Weighted clusters for the spin-1/2 ring-exchange model on the diamond-decorated tungsten carbide net, J = (1, 1), K = 0.5

Spins 1/2 sit on the infinite tungsten carbide net with every bond replaced by a bonded pair of sites, each joined to both its ends. Its 3D cell has 14 sites (A1, A2, B1 to B12), and B6(−1,0,−1) is B6 shifted by (−1,0,−1) cells. Each cell's 30 bonds form two symmetry classes:
class 1, J₁ = 1: A1–B1, A1–B2, A1–B3, A1–B4, A1–B5, A1–B6(−1,0,−1), A1–B7, A1–B8(−1,0,−1), A1–B9, A1–B10, A1–B11, A1–B12, A2–B1(0,−1,0), A2–B2, A2–B3, A2–B4(1,0,0), A2–B5(0,−1,0), A2–B6, A2–B7(0,−1,1), A2–B8, A2–B9(0,−1,1), A2–B10(0,0,1), A2–B11(1,0,0), A2–B12(0,0,1) (making a connected net)
class 2, J₂ = 1: B1–B5, B2–B3, B4–B11, B6–B8, B7–B9, B10–B12 (making dimers)
H = Σ J Sᵢ·Sⱼ + K Σ R counts each bond once, with K = 0.5 and ħ = 1. Each cell has a term R on the rings A1–B1–A2(0,1,0)–B5, A1–B2–A2–B3, A1–B4–A2(−1,0,0)–B11, A1–B6(−1,0,−1)–A2(−1,0,−1)–B8(−1,0,−1), A1–B7–A2(0,1,−1)–B9 and A1–B10–A2(0,0,−1)–B12. It is the cyclic permutation of the four spins plus its inverse. Bound the ground-state energy per site, e.

Bounds are rounded outwards (lower ones down, upper ones up), and a tiny safety margin can shift even round values. Gaps and percentages come from the printed numbers.

Let c₁, c₂ be the means of ⟨S·S⟩ over each class and r that of ⟨R⟩ over the rings. Then e = (12/7)c₁ + (3/7)c₂ + (3/14)r. One bond has S·S = −3/4, 1/4 at total spin 0, 1, with levels −0.75, 0.25. R lies between −2 and 2. Term by term, e ≥ −(15/7) × 0.75 − (3/7) × 1 > −2.0358.

Any state bounds e from above. These repeat a unit along the given cell vectors, perhaps with commuting or disjoint gates on top, so that interval arithmetic can evaluate them on the infinite lattice.
optimized unit | repeated by | e ≤
14 unentangled spins | (1,0,0) (0,1,0) (0,0,1) | −0.3214
two 14-site clusters | (1,2,0) (1,0,0) (0,0,1) | −0.5392
one 14-site cluster joined by two 4-site gates | (1,0,0) (0,1,0) (0,0,1) | −0.5402

For Anderson's cluster bound, spread one cell's total couplings, 24 for c₁, 6 for c₂ and 3 for r, over the matching terms in a cluster, to make an operator W. Averaged over its symmetry copies, ⟨W⟩ = 14e in the ground state, so e ≥ λ/14 for its lowest eigenvalue λ. The weights can be tuned, and other terms added with weights that cancel over equivalent places, since neither changes that average. These are six of 44 clusters tried with tuned weights, each the best trade-off of bound and simplicity in its size range, except IV, picked as a weaker contrast:
I, a class-2 bond with its two neighbours: B1, B5, A1, A2(0,1,0)
II, a triangle with three of its eleven neighbours and one further site: A1, B1, B5, A2(0,1,0), B7, B9, A2(0,1,−1)
III, a class-2 bond with its two neighbours and six further sites: B1, B5, A1, A2(0,1,0), B7, B9, B7(0,0,1), B9(0,0,1), A1(0,0,1), A2(0,1,−1)
IV, a class-2 bond with its two neighbours and eight further sites: B1, B5, A1, A2(0,1,0), B2, B3, B4, B11, B2(0,1,0), B3(0,1,0), B4(1,1,0), B11(1,1,0)
V, a triangle with seven of its eleven neighbours and three further sites: A1, B1, B5, A2(0,1,0), B7, B9, A2(0,1,−1), B2, B3, B4, B11, A2, A2(−1,0,0)
VI, a triangle with nine of its eleven neighbours and four further sites: A1, B1, B5, A2(0,1,0), B2, B3, B4, B11, A2, A2(−1,0,0), B10, B12, B6(−1,0,−1), B8(−1,0,−1), A2(0,0,−1), A2(−1,0,−1)

The table has certified lower bounds on e, with the number of free weights in brackets. The gap is from a row's best bound to the best trial state's energy, relative to 0.5938, that state's depth below the infinite-temperature energy 3/56.
cluster | sites | bonds by class | equal weights | tuned weights | added pair terms | added four-site terms | gap | seconds
I | 4 | 4+1 | −0.7501 | none free | none free | none free | 35% | <0.1
II | 7 | 8+2 | −0.6816 | −0.6629 (1) | none free | none free | 21% | <0.1
III | 10 | 12+3 | −0.6750 | −0.6429 (4) | −0.6429 (6) | −0.6429 (30) | 17% | 0.3
IV | 12 | 12+5 | −0.8084 | −0.7501 (2) | −0.7501 (4) | −0.7501 (23) | 35% | 0.7
V | 13 | 16+4 | −0.6248 | −0.5893 (9) | −0.5893 (18) | not run | 8.3% | 0.7
VI | 16 | 20+5 | −0.6092 | −0.5786 (9) | −0.5786 (27) | not run | 6.5% | 16
On VI, tuned weights close 44% of the gap from −0.6092 and added pair terms none. The 10 sites of III beat the 12 of IV by 0.1072.

Number the sites of VI from 1 to 16. Each row's terms share its weight evenly.
for | terms | equal weight | mean in a ground state of that W | tuned weight
c₁ | 1–2, 1–3 | 2.4 | −0.052 | 3.8
c₁ | 1–5, 1–6, 1–7, 1–8 | 4.8 | −0.052 | 7.1
c₁ | 1–11, 1–12, 1–13, 1–14 | 4.8 | −0.052 | 6.6
c₁ | 2–4, 3–4 | 2.4 | −0.438 | 1.1
c₁ | 5–9, 6–9, 7–10, 8–10 | 4.8 | −0.438 | 3
c₁ | 11–15, 12–15, 13–16, 14–16 | 4.8 | −0.438 | 2.4
c₂ | 2–3 | 1.2 | 0.250 | 1.3
c₂ | 5–6, 7–8 | 2.4 | 0.250 | 2.4
c₂ | 11–12, 13–14 | 2.4 | 0.250 | 2.3
r | 1–2–4–3 | 0.6 | −1.385 | 0.6
r | 1–5–9–6, 1–7–10–8 | 1.2 | −1.385 | 1.2
r | 1–11–15–12, 1–13–16–14 | 1.2 | −1.385 | 1.2
Equal weights let c₁ be −0.438 on 11–15 but −0.052 on the equivalent 1–11. Tuning gives these two terms the weights 0.60 and 1.7, and both means become 0.000 in a mixture of the tuned W's lowest states. For total Sᶻ = 0, 1, 2, 3, 4, W's lowest levels are −8.1000, −8.1000, −8.1000, −7.6590, −6.5140, and no other sector goes below the least of them. With these rounded weights, interval Cholesky factorization proves W ≥ −8.1001, so e ≥ −0.5786.

So −0.5786 ≤ e ≤ −0.5402, which is 0.2188 to 0.2572 below the unentangled state's −0.3214. Diagonalizing 14 sites with periods (1,0,0) (0,1,0) (0,0,1) gives an uncertified −0.7500, which the lower bound rules out for the infinite lattice.
uncertified mean | optimum of cluster VI | best trial state | difference × coefficient in e
c₁ | 0.0000 | −0.0006 | −0.0010
c₂ | −0.7500 | −0.7473 | 0.0012
r | −1.2000 | −1.0217 | 0.0382
The last column adds up to 0.0384, which is cluster VI's gap.

Retuning cluster V, without added terms, at other values of K gives these bounds, beside its uncertified means:
K | e ≥ | c₁ | c₂ | r
−0.1 | −0.4369 | −0.19 | −0.25 | 0.25
0.1 | −0.4388 | −0.19 | −0.25 | −0.29
0.3 | −0.4875 | −0.08 | −0.50 | −1.04
0.7 | −0.6965 | 0.00 | −0.75 | −1.25
0.9 | −0.8036 | 0.00 | −0.75 | −1.25
1.3 | −1.0179 | 0.00 | −0.75 | −1.25
Used as a trial state at another K, the original ground state has energy e + ((3/7)r)(K − 0.5), which can't be below that row's bound. Since e ≤ −0.5402, K = 1.3 gives r ≥ (−1.0179 + 0.5402)/(12/35) ≥ −1.394 and K = 0.3 gives r ≤ (−0.4875 + 0.5402)/(−3/35) ≤ −0.614.